Ground state of a quantum graph with two independent loops and six Dirichlet ends

The wires are AB, AC, AE, BE, CD, DF, EI, FG, FH, GI, HJ, BO, CO, DO, GO, HO, IO of length 1. On each, the Hamiltonian is −d²/dx². At an end marked O, ψ = 0. At the vertices A to J, ψ is continuous and its outgoing slopes add up to zero. Bound the lowest level λ₁.

Bounds are rounded outwards (lower ones down, upper ones up), and the tabulated energies are rounded up. Gaps come from the printed bounds.

The total length is 17, and cutting HJ would isolate a part from O, so rearrangement onto an interval with one free end gives λ₁ ≥ π²/1156 ≥ 0.00853.

The torsion function w solves −w″ = 1. Its vertex values, named after the vertices, obey Σ(own − neighbour's)/ℓ = Σℓ/2, summed over a vertex's wires, of lengths ℓ:

6A − 2B − 2C − 2E = 3
−2A + 6B − 2E = 3
−2A + 6C − 2D = 3
−2C + 6D − 2F = 3
−2A − 2B + 6E − 2I = 3
−2D + 6F − 2G − 2H = 3
−2F + 6G − 2I = 3
−2F + 6H − 2J = 3
−2E − 2G + 6I = 3
−2H + 2J = 1

So (A, B, C, D, E, F, G, H, I, J) = (510, 419, 364, 345, 510, 434, 345, 375, 364, 454)/158.

wire | ℓ | w, with x from the first end | maximum | ∫w | ∫w²
AB | 1 | 255/79 − 6x/79 − x²/2 | 3.228 at A | 3.0232 | 9.1688
AC | 1 | 255/79 − 67x/158 − x²/2 | 3.228 at A | 2.8492 | 8.1902
AE | 1 | 255/79 + x/2 − x²/2 | 3.353 at x = 1/2 | 3.3112 | 10.9653
BE | 1 | 419/158 + 85x/79 − x²/2 | 3.228 at E | 3.0232 | 9.1688
CD | 1 | 182/79 + 30x/79 − x²/2 | 2.376 at x = 30/79 | 2.3270 | 5.4175
DF | 1 | 345/158 + 84x/79 − x²/2 | 2.747 at F | 2.5485 | 6.5228
EI | 1 | 255/79 − 67x/158 − x²/2 | 3.228 at E | 2.8492 | 8.1902
FG | 1 | 217/79 − 5x/79 − x²/2 | 2.747 at F | 2.5485 | 6.5228
FH | 1 | 217/79 + 10x/79 − x²/2 | 2.755 at x = 10/79 | 2.6435 | 7.0009
GI | 1 | 345/158 + 49x/79 − x²/2 | 2.376 at x = 49/79 | 2.3270 | 5.4175
HJ | 1 | 375/158 + x − x²/2 | 2.873 at J | 2.7068 | 7.3487
BO | 1 | 419/158 − 170x/79 − x²/2 | 2.652 at B | 1.4093 | 2.5735
CO | 1 | 182/79 − 285x/158 − x²/2 | 2.304 at C | 1.2352 | 1.9695
DO | 1 | 345/158 − 133x/79 − x²/2 | 2.184 at D | 1.1751 | 1.7796
GO | 1 | 345/158 − 133x/79 − x²/2 | 2.184 at G | 1.1751 | 1.7796
HO | 1 | 375/158 − 148x/79 − x²/2 | 2.373 at H | 1.2700 | 2.0838
IO | 1 | 182/79 − 285x/158 − x²/2 | 2.304 at I | 1.2352 | 1.9695

For a positive function, the least value of −w″/w is a lower bound (Barta), so λ₁ ≥ 1/max w ≥ 0.2982. As a trial state, w gives λ₁ ≤ ∫w/∫w² ≈ 37.657/96.069, at most 0.3920.

Grounding one more vertex (ψ = 0 there) gives a lowest level of at most λ₂. The new torsion function peaks at 2.690 for A, 124/45 for B, 2.633 for C, 2.929 for D, 2.690 for E, 2.995 for F, 2.929 for G, 3.213 for H, 2.633 for I and 3.287 for J. With C grounded it has A = 1107/556, B = 1107/556, D = 349/278, E = 345/139, F = 315/139, G = 531/278, H = 593/278, I = 273/139, J = 366/139 and peaks at J, so Barta gives λ₂ ≥ 0.379.

The energy of w is 37.657/96.069 ≈ 0.39198, and its variance is 17/96.069 − 0.39198² ≈ 0.02331. Temple's inequality needs λ₂ above that energy, so 0.379 is of no use with w. Each further step solves −v″ = w and replaces w by v. The table gives its energy and variance, and Temple's bound both with λ₂ ≥ 0.379 and with λ₂ ≥ 0.601, which an exact count of levels proves.

step | upper | variance | lower, with 0.379 | with 0.601 | smaller gap/upper | time so far
1 | 0.3920 | 0.02331 | no bound | 0.2804 | 28% | <1 ms
2 | 0.38654 | 0.00047 | no bound | 0.3843 | 0.58% | 2 ms
3 | 0.38559 | 0.000134 | no bound | 0.38496 | 0.16% | 4 ms
4 | 0.385243 | 5.1×10⁻⁵ | no bound | 0.38500 | 0.063% | 7 ms